A one-dimensional cluster A₂BC with contact forces

The real line holds two bosons A of mass 1, one particle B of mass 3 and a fixed centre C. H = Σpᵢ²/2mᵢ + Σgᵢⱼδ(xᵢ − xⱼ) over six pairs (ħ = 1), where g(AA) = −2, g(AB) = −1, g(AC) = −2 and g(BC) = −1. Is A₂BC stable, and where is the bottom E of its spectrum?

Decimal bounds, including those on the margin of stability, are rounded outwards (lower ones down, upper ones up). Percentages come from the printed bounds.

A pair of reduced mass μ has the cusp exp(−κ|x|), with κ = −μg: κ(AA) = 2 × 1/2 = 1, κ(AB) = 1 × 3/4 = 3/4, κ(AC) = 2 × 1 = 2 and κ(BC) = 1 × 3 = 3. So A₂ is bound at −½ × 1 × 2 = −1, AB is bound at −½ × 3/4 × 1 = −3/8, AC is bound at −½ × 2 × 2 = −2 and BC is bound at −½ × 3 × 1 = −3/2.

Share each particle's kinetic energy equally among its attractive pairs (three for A, three for B), which then have reduced masses μ(AA) = 3/2, μ(AB) = 9/4, μ(AC) = 3 and μ(BC) = 9. That gives E ≥ −Σμg²/2 = −87/4 = −21.7500.

Barta: E is at least the least Hψ/ψ of any positive ψ. The product ψ of the six cusps cancels every δ, and decays in each gap at the rate a = Σκ of the pairs spanning it. With vᵢ = −∂ᵢ ln ψ/mᵢ, the six orderings up to reflection have
ordering | a | v | Hψ/ψ = −Σ½mv² | probability
AABC | 15/4, 11/2, 7 | −15/4, −7/4, −1/2, 0 | −225/32 − 49/32 − 3/8 = −143/16 | 0.1462
AACB | 15/4, 11/2, 9/2 | −15/4, −7/4, 0, 3/2 | −225/32 − 49/32 − 27/8 = −191/16 | 0.2275
ABAC | 15/4, 27/4, 7 | −15/4, −1, −1/4, 0 | −225/32 − 3/2 − 1/32 = −137/16 | 0.1192
ABCA | 15/4, 27/4, 15/4 | −15/4, −1, 0, 15/4 | −225/32 − 3/2 − 225/32 = −249/16 | 0.2224
ACAB | 15/4, 27/4, 9/2 | −15/4, 0, 9/4, 3/2 | −225/32 − 81/32 − 27/8 = −207/16 | 0.1854
BAAC | 9/2, 27/4, 7 | −3/2, −9/4, −1/4, 0 | −27/8 − 81/32 − 1/32 = −95/16 | 0.0993
The least value, in ABCA, proves E ≥ −249/16 = −15.5625. The probabilities go as 1/Πa, and averaging with their unrounded values gives E ≤ −190959/16616 ≤ −11.4924.

The v need not be a gradient. Squaring ∂ᵢ + mᵢvᵢ proves E ≥ −max Σ½mv² whenever the separation speeds of two neighbours, before and after their exchange, add up to at least −2g: 4 for AA, 2 for AB, 4 for AC and 2 for BC. The centre C keeps v = 0. The optimum rounds to this, with v reversed and negated in mirror images.
ordering | v | Σ½mv²
AABC | −4.2, −2.2, −0.63, 0 | 11.83535
AACB | −3.84, −1.84, 0, 1.37 | 11.88095
ABAC | −4.07, −1.42, −0.99, 0 | 11.7971
ABCA | −3.41, −1, 0, 3.01 | 11.8441
ACAB | −3.14, 0, 2.16, 1.75 | 11.85635
BAAC | −2.21, −2.86, −0.86, 0 | 11.78575
In ABCA, for instance, AB has 2.41 − 0.41 = 2 with BACA, BC has 1 + 1 = 2 with ACBA and CA has 3.01 + 0.99 = 4 with ABAC. Hence E ≥ −11.88095.

For an upper bound, let the rate in a gap depend freely on the two groups that it separates: a = 3.5 for A–ABC, 4.8 for B–A₂C, 7.9 for C–A₂B, 5.6 for A₂–BC and 7.1 for AB–AC.
ordering | probability | v | Σ½mv² | contacts Σga
AABC | 0.1411 | −3.5, −2.1, −23/30, 0 | 9.212 | −7 − 5.6 − 7.9 = −20.5
AACB | 0.2322 | −3.5, −2.1, 0, 1.6 | 12.17 | −7 − 11.2 − 4.8 = −23
ABAC | 0.1113 | −3.5, −1.2, −0.8, 0 | 8.605 | −3.5 − 7.1 − 15.8 = −26.4
ABCA | 0.2512 | −3.5, −1.2, 0, 3.5 | 14.41 | −3.5 − 7.1 − 7 = −17.6
ACAB | 0.1831 | −3.5, 0, 2.3, 1.6 | 12.61 | −7 − 14.2 − 4.8 = −26
BAAC | 0.0811 | −1.6, −2.3, −0.8, 0 | 6.805 | −4.8 − 14.2 − 15.8 = −34.8
The unrounded entries give E ≤ −11.6123, and sums of 3, 8 and 24 such functions, with identical particles told apart and then symmetrized, give −11.6358, −11.6865 and −11.7131 (0.91 s).

Against E ≤ −11.7131, relative gaps are 86% for shared kinetic energy, 33% for Barta and 1.1% for the unrounded v, whose bound is −11.8467 (10 ms). Uncertified, the optimum's multipliers (and the trial state) give probability 0.291 (0.265) to ABCA, 0.247 (0.239) to AACB and 0.189 (0.189) to ACAB, the trial state's three likeliest orderings, while ⟨δ⟩ is 2.01 (1.95) for AA, 2.15 (2.09) for AB, 2.87 (2.84) for AC and 3.89 (3.95) for BC.

The same bound on the fragments gives thresholds of at least −6.7600 for B + A₂C, at least −5.0015 for A + ABC, −5/2 for A₂ + BC, −19/8 for AB + AC and at least −2.3129 for C + A₂B. So A₂BC is stable, by at least 4.9531, or about 42% of |E|.